Ground-state phase diagram of the hard-core lattice gas on the checkerboard lattice

The infinite checkerboard lattice consists of the integer points (x, y) with x + y odd, with metric R² = x² + y². Only symmetries that also keep the grid of points with x and y both even count. Each site has an occupation n = 0 or 1, and H = Σ V nᵢnⱼ − Σ μ nᵢ, counting each pair once, with couplings labelled by symmetry class. No two particles may form a pair of class 1, 2 or 2′.

class | R² | example | pairs per site
1 | 2 | (1,0) to (0,1) | 2
2 | 4 | (−1,0) to (1,0) | 1
2′ | 4 | (0,1) to (2,1) | 1
3 | 8 | (−1,0) to (1,2) | 2
5 | 16 | (−3,0) to (1,0) | 1

Bound the ground-state energy per site, E₀, for all real V₃, V₅ and μ.

With spatial averages θ = ⟨n⟩ and P = ⟨nᵢnⱼ⟩, the energy per site is E = −μθ + 2V₃P₃ + V₅P₅. An inequality that holds in every state of a small cluster can be averaged over all the cluster's symmetry images. That makes it a linear constraint on these moments in any configuration, periodic or not. Below, a, b, c, … are the values on a cluster's sites, in order, and brackets give the classes of their pairs.

On the pair a (−3,0), b (1,0) [in class 5], L₁ = ⟨b(1−a)⟩ = θ − P₅ ≥ 0.
On the right triangle a (−1,0), b (3,0), c (1,2) [ac, bc in class 3; ab in 5], the integer N = a+b−c has ⟨N⟩ = θ and ⟨N²⟩ = 3θ − 4P₃ + 2P₅, so N(N−1) ≥ 0 gives L₂ = θ − 2P₃ + P₅ ≥ 0.
On a (0,−1), b (−1,0), c (1,0), d (3,0), e (0,1), f (2,1), g (1,2), add these lines, whose means follow the arrows:
  d − (a + b + c + e + f + g) → −5θ
  af + bg → 2P₃
  −bd → −P₅
  ag + bf − (ad + de) → 0, in a further class 4, with R² = 10
Over 18 allowed states the least sum is −1, so L₃ = 1 − 5θ + 2P₃ − P₅ ≥ 0.
On a (0,−1), b (2,−1), c (−1,0), d (1,0), e (3,0), f (0,1), g (2,1), k (1,2), add:
  c + e − 2(a + b + d + f + g + k) → −10θ
  2(ag + bf) + ck + ek → 6P₃
  −4ce → −4P₅
  2(ak + bk) − (ae + bc + cg + ef) → 0, in class 4
Over 23 allowed states the least sum is −2, so L₄ = 1 − 5θ + 3P₃ − 2P₅ ≥ 0.
On a (0,−1), b (2,−1), c (−1,0), d (1,0), e (3,0), f (0,1), g (2,1), k (−1,2), l (1,2), m (0,3), add:
  e + m − (b + d + f + g + k + l) → −4θ
  ag + bf + cl + dk → 4P₃
  −2(am + ce) → −4P₅
  bl + gk − (dm + ef) → 0, in class 4
  bk − em → 0, in a further class 6, with R² = 18
Over 43 allowed states the least sum is −1, so L₅ = 1 − 4θ + 4P₃ − 4P₅ ≥ 0.

These, with the obvious P₃ ≥ 0 and P₅ ≥ 0, enclose a polytope with 6 vertices. As E is linear, its least value at a vertex bounds E₀ from below.

vertex | k with Lₖ = 0 | θ | P₃ | P₅ | E
I | 1, 2 | 0 | 0 | 0 | 0
II | 1, 2, 3, 4, 5 | 1/4 | 1/4 | 1/4 | (2V₃ + V₅ − μ)/4
III | 2, 3 | 1/4 | 1/8 | 0 | (V₃ − μ)/4
IV | 1, 5 | 1/8 | 0 | 1/8 | (V₅ − μ)/8
V | 3, 4 | 1/5 | 0 | 0 | −μ/5
VI | 4, 5 | 1/6 | 0 | 1/12 | (V₅ − 2μ)/12

Periodic structures realize these:
I: the empty lattice.
II: particles only at (0,1), with periods (2,2), (2,−2) (4-site √2×√2 cell).
III: particles only where 3x + y ≡ 1 mod 8 (8-site cell).
IV: particles only at (1,0), with periods (4,0), (0,4) (8-site 2×2 cell).
V: particles only where 2x − y ≡ 0 mod 5 (10-site √5×√5 cell).
VI: particles only where 3x + y ≡ 1 mod 12 (12-site cell).

As all 6 are realized, the bound is always exact. A realized vertex is a ground state wherever no adjacent vertex (in brackets) is lower:
I: 2V₃ + V₅ ≥ μ (II), V₃ ≥ μ (III), V₅ ≥ μ (IV), μ ≤ 0 (V).
II: μ ≥ 2V₃ + V₅ (I), V₃ + V₅ ≤ 0 (III), μ ≥ 4V₃ + V₅ (IV), μ ≥ 10V₃ + 5V₅ (V), μ ≥ 6V₃ + 2V₅ (VI).
III: μ ≥ V₃ (I), V₃ + V₅ ≥ 0 (II), μ ≥ 5V₃ (V).
IV: μ ≥ V₅ (I), 4V₃ + V₅ ≥ μ (II), V₅ + μ ≤ 0 (VI).
V: μ ≥ 0 (I), 10V₃ + 5V₅ ≥ μ (II), 5V₃ ≥ μ (III), 5V₅ + 2μ ≥ 0 (VI).
VI: 6V₃ + 2V₅ ≥ μ (II), V₅ + μ ≥ 0 (IV), 5V₅ + 2μ ≤ 0 (V).

The last table starts from the box in which each moment has its own range, and admits the Lₖ by cluster size. It counts the region's vertices and those that a structure realizes. The searches whose results were kept took 0.1 s, with candidate clusters and inequalities already listed.

inequalities | vertices | realized | relative volume
none | 8 | 1 | 461
up to 2 sites | 6 | 1 | 230
up to 3 sites | 5 | 1 | 115
up to 7 sites | 5 | 4 | 1.12
up to 8 sites | 5 | 4 | 1.03
up to 10 sites | 6 | 6 | 1.00